The Hartree–Fock weight in XeF⁺, from energy moments

XeF⁺ has a bond of 1.88 Å, with z pointing from Xe to F. Ĥ is the Coulomb Hamiltonian of 10 electrons (24 more are frozen) in 8 orbitals: 3π⁴ 7σ² 4π⁴ of Hartree–Fock (RHF) in def2-TZVP (whose core potential replaces a further 28 electrons, not counted in the labels), and the span of their 3 most occupied MP2 natural virtuals. Its rounded integrals define a finite-basis problem, not the continuum one. Energies are in mEh, with totals counted from E(RHF) = −427.278 Eh. The Fock levels are 3π −979, 7σ −945, 4π −774, 8σ −131 and 5π 731. Percentages are uncertified weights of vectors in excitations i → a of the RHF determinant (only the largest are listed).

ψ is the lowest of 326 ¹A₁ states (in C₂v), with energy E₀. Bound w = |⟨Φ|ψ⟩|², for the RHF determinant Φ, from its Lanczos coefficients a_k (diagonal) and b_k, which encode its energy moments, and a sharp floor under the second level. Bounds are rounded outwards. Widths are taken from the printed bounds; other table entries, intermediate steps and diagnostics use unrounded values.

As exceptions, (V/D)², the share of the variance and the share of the slack come from the printed numbers.

The second ¹A₁ level (59% 3π 4π → 8σ²), rounded down, is β = 435. A verified Cholesky factorization of Ĥ − β plus a rank-one term proves that only ψ lies below it (this step needs the whole matrix, and is not timed below). So w is Φ's whole weight below 435. These are the heaviest excitations in ψ, each with the norm V and mean energy D of its part of ĤΦ, and the first-order weight (V/D)² (all uncertified):
excitation | coupling V | energy D | (V/D)² | weight in ψ
7σ² → 8σ² | 185 | 997 | 0.034 | 0.019
3π 7σ → 8σ 5π | 280 | 2258 | 0.015 | 0.0087
3π² → 5π² | 281 | 2981 | 0.0089 | 0.0069
7σ 4π → 8σ 5π | 169 | 1935 | 0.0076 | 0.0044
3π 4π → 5π² | 123 | 2698 | 0.0021 | 0.0012

Their V² make up 96% of the variance, b₁² = 494.96². With a₁ = 0, Cantelli's inequality gives w ≥ 435²/(435² + 494.96²) ≈ 0.435. Next, a₂ = 2838.30, so the Ritz values are 1419.15 ∓ √(1419.15² + 494.96²) = −83.84 and 2922.14. As E₀ is below the first, averaging (Ĥ − 2922.14)² in Φ gives w ≤ (494.96² + 2922.14²)/3005.98² ≈ 0.973 (Gauss). For the other side, the pivots of the Lanczos matrix minus β start from d₁ = −435, with d₂ = 2838.30 − 435 + 494.96²/435 = 2966.5. Closing the chain with a* = β + b₂²/d₂ = 435 + 1113.98²/2966.5 = 853.3 makes β an eigenvalue, with the levels −141.4, 435 and 3398.1 (Gauss–Radau) and the lowest eigenvector (1, −0.2857, 0.3200). No spectrum with these moments has less weight below β (Chebyshev–Markov–Stieltjes), so w ≥ 1/(1 + 0.2857² + 0.3200²) ≈ 0.844.

Repeating this for 8 steps (0.7 ms to find a_k and b_k), the lowest levels also enclose E₀ (Lehmann, Ritz). The last column uses the uncertified w = 0.95566:
k | a_k | b_k | d_k | a* | E₀ ≥ | E₀ ≤ | w ≥ | w ≤ | width/(1 − w)
1 | 0 | 495 | −435 | −128 | −563.2 | 0 | 0.435 | 1 | 13
2 | 2838 | 1114 | 2966 | 853 | −141.5 | −83.8 | 0.844 | 0.973 | 2.9
3 | 4404 | 2187 | 3551 | 1782 | −105.8 | −92.2 | 0.926 | 0.965 | 0.88
4 | 4324 | 2222 | 2541 | 2378 | −100.1 | −95.3 | 0.943 | 0.960 | 0.38
5 | 5228 | 1702 | 2851 | 1451 | −97.7 | −96.5 | 0.9519 | 0.9569 | 0.11
6 | 3965 | 1699 | 2514 | 1583 | −97.09 | −96.78 | 0.9545 | 0.9561 | 0.036
7 | 3947 | 1116 | 2364 | 962 | −96.907 | −96.861 | 0.95546 | 0.95574 | 0.0063
8 | 3904 | 2073 | 2942 | 1896 | −96.882 | −96.869 | 0.955617 | 0.955699 | 0.0018

At k = 3, 76% of the slack is in the lower bound, whose spectrum puts 0.046 at 435. The true second level has no weight, and the heaviest excited levels have 0.0098 at 962 (47% 7σ² → 8σ²), 0.0072 at 2056 (55% 3π 7σ → 8σ 5π) and 0.0077 at 2932 (34% 3π² → 5π²), uncertified. Lowering β to 169 or 9 would leave w ≥ 0.844 or 0.514. Knowing E₀ = −96.88 would give Eckart's w ≥ 435/531.88 ≈ 0.817, and Gordon's w ≤ 1/(1 + (96.88/494.96)²) ≈ 0.964, and then [0.940, 0.959] at k = 2, [0.9509, 0.9564] at k = 3 and [0.9539, 0.9559] at k = 4.

Varying Xe–F, with new orbitals each time:
Xe–F | b₁ | a₂ | b₂ | β | w ≥ (Cantelli) | w at k = 2 | w later | heaviest excitation
1.60 Å | 470 | 3107 | 1000 | 697 | 0.687 | [0.934, 0.979] | [0.9699, 0.9734] at k = 4 | 0.63% 3π² → 5π²
1.88 Å | 495 | 2838 | 1114 | 435 | 0.435 | [0.844, 0.973] | [0.9519, 0.9569] at k = 5 | 1.9% 7σ² → 8σ²
2.20 Å | 490 | 2610 | 1235 | 128 | 0.063 | [0.460, 0.969] | [0.9073, 0.9120] at k = 7 | 6.5% 7σ² → 8σ²
2.50 Å | 482 | 2549 | 1337 | −31 | none | [0.036, 0.968] | [0.8269, 0.8304] at k = 11 | 15% 7σ² → 8σ²
3.00 Å | 484 | 2661 | 1471 | −155 | none | [0, 0.970] | [0.6576, 0.6601] at k = 15 | 29% 7σ² → 8σ²

So w falls at each step from 1.60 Å to 3.00 Å.